Replacing the long-range repulsion in a C₁₀H₁₀ non-Kekulé diradical with one octagon by a short-range lower bound

The molecule is C₁₀H₁₀, with the SMILES [CH2]C1=CC=CC([CH2])=CC=C1. Its 10 carbons, numbered in that order, have one π orbital each, and the 10 bonds are 1–2–…–7, 8–9–10, 2–10 and 6–8. The Hamiltonian is H = −t Σ hᵢⱼ + U Σ nᵢ↑nᵢ↓ + Σ Vᵢⱼ(nᵢ − 1)(nⱼ − 1), where hᵢⱼ = Σσ (c†ᵢσ cⱼσ + h.c.) hops along a bond. Here t = 2.4 eV and U = 11.26 eV. The geometry is idealized as flat, with bonds of 1.4 Å, regular rings and radial bonds from the rings. The last sum has each pair of atoms once. At r Å apart, Vᵢⱼ is Ohno's form U/√(1 + (Ur/14.4)²) rounded to 0.01 eV, which at the shortest distances gives 7.59 eV at 1.40 Å, 5.42 eV at 2.33 Å and 4.99 eV at 2.59 Å.

E₀ is the lowest energy of this finite Pariser–Parr–Pople model with 10 π electrons. How much of the repulsion can a short-range model keep, while staying below it as an operator?

Bounds are rounded outwards (lower ones down, upper ones up), and the uniform repulsion W is rounded down. Errors come from the printed numbers.

Up to one-body terms the repulsion is ½Σᵢⱼ Vᵢⱼnᵢnⱼ, with Vᵢᵢ = U. Its rows for inequivalent atoms are:
atom 1: 11.26, 7.59, 5.42, 3.67, 2.95, 2.76, 2.19, 2.95, 3.67, 5.42
atom 2: 7.59, 11.26, 7.59, 4.99, 3.98, 3.72, 2.76, 3.98, 4.99, 7.59
atom 3: 5.42, 7.59, 11.26, 7.59, 4.99, 3.98, 2.95, 3.72, 3.98, 4.99
atom 4: 3.67, 4.99, 7.59, 11.26, 7.59, 4.99, 3.67, 3.98, 3.72, 3.98

Put xᵢ = nᵢ − 1, so that Σxᵢ = 0; all eigenvalues below are on such neutral vectors. If V − W is positive semidefinite on them, dropping ½x·(V − W)x can only lower the energy. This is Onsager's argument, and it leaves the repulsion W and a one-body potential. The simpler model's ground state, tried in the full H, also gives an upper bound. A uniform on-site W can be as large as V's least eigenvalue, 1.771 eV, whose charge pattern is (0.07, −0.40, 0.33, −0.33, 0.33, −0.40, 0.07, 0.33, −0.33, 0.33). With W = 1.77 eV, the dropped term's mean in H's numerical ground state is spread over V's eigenvectors as follows.

eigenvalue v | ⟨x²⟩ along it | ½(v − 1.77)⟨x²⟩
1.771 | 0.6426 | 0.0003
2.185 | 0.5713 | 0.119
2.435 | 0.5997 | 0.199
3.765 | 0.4767 | 0.476
4.935 | 0.3252 | 0.515
5.000 | 0.3262 | 0.527
7.891 | 0.1842 | 0.564
12.645 | 0.0950 | 0.517
17.030 | 0.0915 | 0.698

A small semidefinite program then chooses, for each of three ranges, a W that is positive semidefinite on neutral vectors and makes that mean nearly least, and V − W ⪰ 0 is checked exactly after rounding. The table has one entry of each symmetry class where some W isn't 0.

atom or pair | V | W on-site | W up to one bond | W up to two bonds
1 | 11.26 | 5.63 | 4.61 | 8.78
2 | 11.26 | 0.71 | 2.50 | 7.06
3 | 11.26 | 2.51 | 4.79 | 6.92
4 | 11.26 | 1.44 | 6.04 | 4.27
1–2 | 7.59 | 0 | 0.10 | 4.47
2–3 | 7.59 | 0 | 0.99 | 3.59
3–4 | 7.59 | 0 | 2.18 | 2.20
1–3 | 5.42 | 0 | 0 | 2.45
2–4 | 4.99 | 0 | 0 | 0.34
3–5 | 4.99 | 0 | 0 | 0.66
3–10 | 4.99 | 0 | 0 | 1.27

Each interacting model's energy is certified by Barta's inequality in Lieb's cone of spin-reflection-positive states, in about 0.1 s. The best determinant found, with Sᶻ = 1, gives −19.224 eV, which is 1.048 eV above the last row's upper bound. Errors are measured from that bound, as shares of this correlation energy.

W | largest eigenvalue of V − W | dropped term's mean in H's state | Σ⟨nᵢ↑nᵢ↓⟩ in the simpler model | E₀ ≥ | E₀ ≤ | lower bound's error
none (Hartree) | 17.03 | 6.545 | degenerate | −28.533 | – | 788%
uniform on-site | 15.26 | 3.615 | 2.06 | −24.646 | −19.212 | 417%
on-site | 14.36 | 2.730 | 1.91 | −23.530 | −19.557 | 311%
up to one bond | 12.23 | 1.113 | 1.78 | −21.538 | −20.063 | 121%
up to two bonds | 4.49 | 0.478 | 1.70 | −20.772 | −20.248 | 48%
all of V | 0.00 | 0.000 | 1.66 | −20.273 | −20.272 | –

Cutting V off in the fluctuations x, while keeping the one-body potential, isn't safe. Taking U alone or U and the bonds' Vᵢⱼ as W leaves least eigenvalues of −9.49 and −9.40 eV in V − W, and gives energies of about −11.806 and −24.258 eV, the first of which is above E₀.